The Neumann gap of a polyomino of 21 squares

· · A B · ·
C D E F G ·
· H I J K L
M N O · P Q
R S · · T ·
· U · · · ·

With ∂ψ/∂n = 0 on the boundary of these 21 unit squares, the continuum −∇² has λ₁ = 0. Bound λ₂. How good are the upper bounds from its area and moments?

Bounds are rounded outwards (lower ones down, upper ones up). Widths and ratios come from the printed bounds.

Let m be the mean of ψ on a square. Over adjacent pairs, Σ(m − m′)² ≤ ∫|∇ψ|², and the variance within the squares is at most ∫|∇ψ|²/π². Adding the variances between and within them gives 1/λ₂ ≤ 1/a + 1/π², where a is the gap of the squares' graph Laplacian.

Dropping BF, DH, FJ, GK, NO, PQ and RS leaves a tree. Join every pair of squares by its path. By Cauchy–Schwarz, 21/a is at most the largest total length of the paths through one link.

link | smaller side | sizes | each side's summed distances to it | total length
EI | ABCDEFG | 7, 14 | 9, 35 | 7×14 + 14×9 + 7×35 = 469
HI | HMNRSU | 6, 15 | 11, 34 | 6×15 + 15×11 + 6×34 = 459
IJ | JKLPQT | 6, 15 | 11, 34 | 6×15 + 15×11 + 6×34 = 459
HN | MNRSU | 5, 16 | 6, 49 | 5×16 + 16×6 + 5×49 = 421
JK | KLPQT | 5, 16 | 6, 49 | 5×16 + 16×6 + 5×49 = 421
KL | LQ | 2, 19 | 1, 68 | 2×19 + 19×1 + 2×68 = 193
KP | PT | 2, 19 | 1, 68 | 2×19 + 19×1 + 2×68 = 193
MN | MR | 2, 19 | 1, 68 | 2×19 + 19×1 + 2×68 = 193
NS | SU | 2, 19 | 1, 68 | 2×19 + 19×1 + 2×68 = 193
AE | AB | 2, 19 | 1, 55 | 2×19 + 19×1 + 2×55 = 167
DE | CD | 2, 19 | 1, 55 | 2×19 + 19×1 + 2×55 = 167
EF | FG | 2, 19 | 1, 55 | 2×19 + 19×1 + 2×55 = 167
LQ | Q | 1, 20 | 0, 87 | 20 + 87 = 107
MR | R | 1, 20 | 0, 87 | 20 + 87 = 107
PT | T | 1, 20 | 0, 87 | 20 + 87 = 107
SU | U | 1, 20 | 0, 87 | 20 + 87 = 107
AB | B | 1, 20 | 0, 74 | 20 + 74 = 94
CD | C | 1, 20 | 0, 74 | 20 + 74 = 94
FG | G | 1, 20 | 0, 74 | 20 + 74 = 94
IO | O | 1, 20 | 0, 50 | 20 + 50 = 70

So a ≥ 3/67 and λ₂ ≥ 0.0445. The full Laplacian has the diagonal (2, 2, 1, 3, 4, 4, 2, 3, 4, 3, 4, 2, 2, 4, 2, 3, 2, 2, 3, 1, 1). With 0.125 taken off it, the pivots are 1.88, 1.34, 0.875, 1.73, 2.55, 2.36, 1.45, 2.11, 2.49, 1.52, 1.84, 1.33, 1.88, 2.39, −0.162, 5.41, 2.04, 1.32, 1.97, 0.369, 0.0045. Only O's is negative, so a > 0.125 and λ₂ ≥ 0.123. From above, try a bilinear ψ with these corner values:

  ·   ·  −3  −4  −5   ·   ·
  6   5   0  −3  −7 −11   ·
  6   6   4  −2  −9 −15 −20
 19  14   9   2 −14 −19 −20
 20  19  15   9 −22 −22 −21
 21  22  22   · −24 −24   ·
  ·  24  24   ·   ·   ·   ·

Summed from A to U, ∫|∇ψ|² = (52 + 48 + 4 + 120 + 168 + 192 + 208 + 336 + 376 + 876 + 304 + 94 + 124 + 304 + 508 + 244 + 28 + 28 + 190 + 24 + 24)/6 = 2126/3, ∫ψ² = (250 + 834 + 1192 + 564 + 84 + 1086 + 4072 + 2616 + 568 + 1608 + 7462 + 12364 + 11722 + 7462 + 3010 + 13456 + 15142 + 15142 + 13780 + 19056 + 19056)/36 = 75263/18 and ∫ψ = 1/2. Without its mean, ψ gives λ₂ ≤ 0.170. On triangles of diameter h, Crouzeix–Raviart elements with Liu's correction, and conforming linear ones, give these lower and upper bounds:

h | edges | lower | upper | width/upper | time
1 | 141 | 0.134 | 0.172 | 22% | 20 ms
1/2 | 534 | 0.144 | 0.160 | 10% | 30 ms
1/4 | 2076 | 0.1489 | 0.1545 | 3.6% | 50 ms
1/8 | 8184 | 0.1505 | 0.1528 | 1.5% | 0.3 s (also bounding λ₃ to λ₆)

From the picture's lower left corner, the centroid is (39/14, 137/42), the variances of x and y are 1513/588 and 3323/1764, and their covariance is 15/49. So 3x + y, less its mean, gives λ₂ ≤ 0.373, which is 2.4 times the table's 0.1528. The disc of equal area (Szegő–Weinberger) gives 1.8412²π/21 ≤ 0.508, or 3.3 times.